Lattice gas on a chain with the infinite-range repulsion 243(1/3)ʳ, altered at short range

Each site of an infinite chain holds at most one classical particle, and every pair at distance r costs V(r) = 243(1/3)ʳ, except that V(2) = 3 and V(3) = 3. Bound the least energy per site, E₀, over all configurations of density θ = 2/5, 1/2, 6/11 or 7/11.

Bounds, including those on the terms of a sum, are rounded outwards (lower ones down, upper ones up) after allowing for numerical error, so even a round value can move by one in the last place. Gaps come from the printed bounds.

Number the particles along the chain. The distance from one to its k-th successor is an integer with mean k/θ. If a potential U is convex, Jensen's inequality says that it costs least when that distance takes only the two nearest integers. Summing over k gives Hubbard's lower bound.

Here V = 81, 3, 3, 3, 1, 1/3, … is not convex, as its second difference is −2 at r = 4. The greatest convex U below V differs from it in U(3) = 7/3 and U(4) = 5/3.

Another bound treats distances below R exactly, by a linear program over the frequencies of R-site windows. The positive tail can be dropped, or kept as a convex potential by extending it linearly inwards. For R = 4 the extension is 9, 7 and 5 at r = 1, 2 and 3, which leaves 72, −4 and −2 for the windows. Hubbard's bound on the convex part is then added to theirs.

At θ = 2/5, k = 1 to 2 cost at least (U(2) + U(3))/2 ≥ 2.6666 and U(5) = 1 per particle. Each further 2 in k adds 5 to the distances, and all those terms add at least 0.0785. The sum, times θ, gives E₀ ≥ 1.4980. The most even pattern, 10100 repeated, has E ≤ 1.6315. No period of up to 18 sites does better. So Hubbard's bound leaves a gap of 8.2% of that energy. The table gives the lower bounds from windows, with their gaps.

R | tail dropped | tail kept
4 | 0.9000 (45%) | 1.2314 (25%)
6 | 1.6000 (1.9%) | 1.6314 (0.0061%)
8 | 1.6222 (0.57%) | 1.6314 (0.0061%)
10 | 1.6296 (0.12%) | 1.6314 (0.0061%)

So 1.6314 ≤ E₀ ≤ 1.6315, which meet to within rounding.

At θ = 1/2, k = 1 costs at least U(2) = 3 per particle. Each further step in k adds 2 to the distances, and all those terms add at least 2.0416. The sum, times θ, gives E₀ ≥ 2.5208. The most even pattern, 10 repeated, has E ≤ 3.1876. No period of up to 18 sites does better. So Hubbard's bound leaves a gap of 21%.

R | tail dropped | tail kept
4 | 1.5000 (53%) | 3.1874 (0.0063%)
6 | 3.0000 (5.9%) | 3.1874 (0.0063%)
8 | 3.1666 (0.66%) | 3.1874 (0.0063%)
10 | 3.1851 (0.078%) | 3.1874 (0.0063%)

So 3.1874 ≤ E₀ ≤ 3.1876.

At θ = 6/11, k = 1 to 6 cost at least (U(1) + 5U(2))/6 = 16, (U(3) + 2U(4))/3 ≥ 1.8888, (U(5) + U(6))/2 ≥ 0.6666, (2U(7) + U(8))/3 ≥ 0.0864, (5U(9) + U(10))/6 ≥ 0.0109 and U(11) ≥ 0.0013 per particle. Each further 6 in k adds 11 to the distances, and all those terms add at least 0.00023. The sum, times θ, gives E₀ ≥ 10.175. The most even pattern, 11010101010 repeated, has E ≤ 10.782. No period of up to 18 sites does better. So Hubbard's bound leaves a gap of 5.6%.

R | tail dropped | tail kept
4 | 9.136 (15%) | 10.599 (1.7%)
6 | 10.636 (1.4%) | 10.781 (0.0093%)
8 | 10.767 (0.14%) | 10.781 (0.0093%)
10 | 10.780 (0.019%) | 10.781 (0.0093%)

So 10.781 ≤ E₀ ≤ 10.782, which meet to within rounding.

At θ = 7/11, k = 1 to 7 cost at least (3U(1) + 4U(2))/7 ≥ 36.4285, (6U(3) + U(4))/7 ≥ 2.2380, (2U(4) + 5U(5))/7 ≥ 1.1904, (5U(6) + 2U(7))/7 ≥ 0.2698, (U(7) + 6U(8))/7 ≥ 0.0476, (4U(9) + 3U(10))/7 ≥ 0.0088 and U(11) ≥ 0.0013 per particle. Each further 7 in k adds 11 to the distances, and all those terms add at least 0.00033. The sum, times θ, gives E₀ ≥ 25.572. The most even pattern, 11011011010 repeated, has E ≤ 26.300. Domains that repeat 11010 on 5/22 and 11110101101011010 on 17/22 of the chain do better, with E ≤ 26.258. So Hubbard's bound leaves a gap of 2.6%.

R | tail dropped | tail kept
4 | 24.409 (7.0%) | 25.754 (1.9%)
6 | 26.090 (0.64%) | 26.249 (0.034%)
8 | 26.237 (0.080%) | 26.255 (0.011%)
10 | 26.254 (0.015%) | 26.257 (0.0038%)

So 26.257 ≤ E₀ ≤ 26.258, which meet to within rounding.

The linear programs took 0.6 s.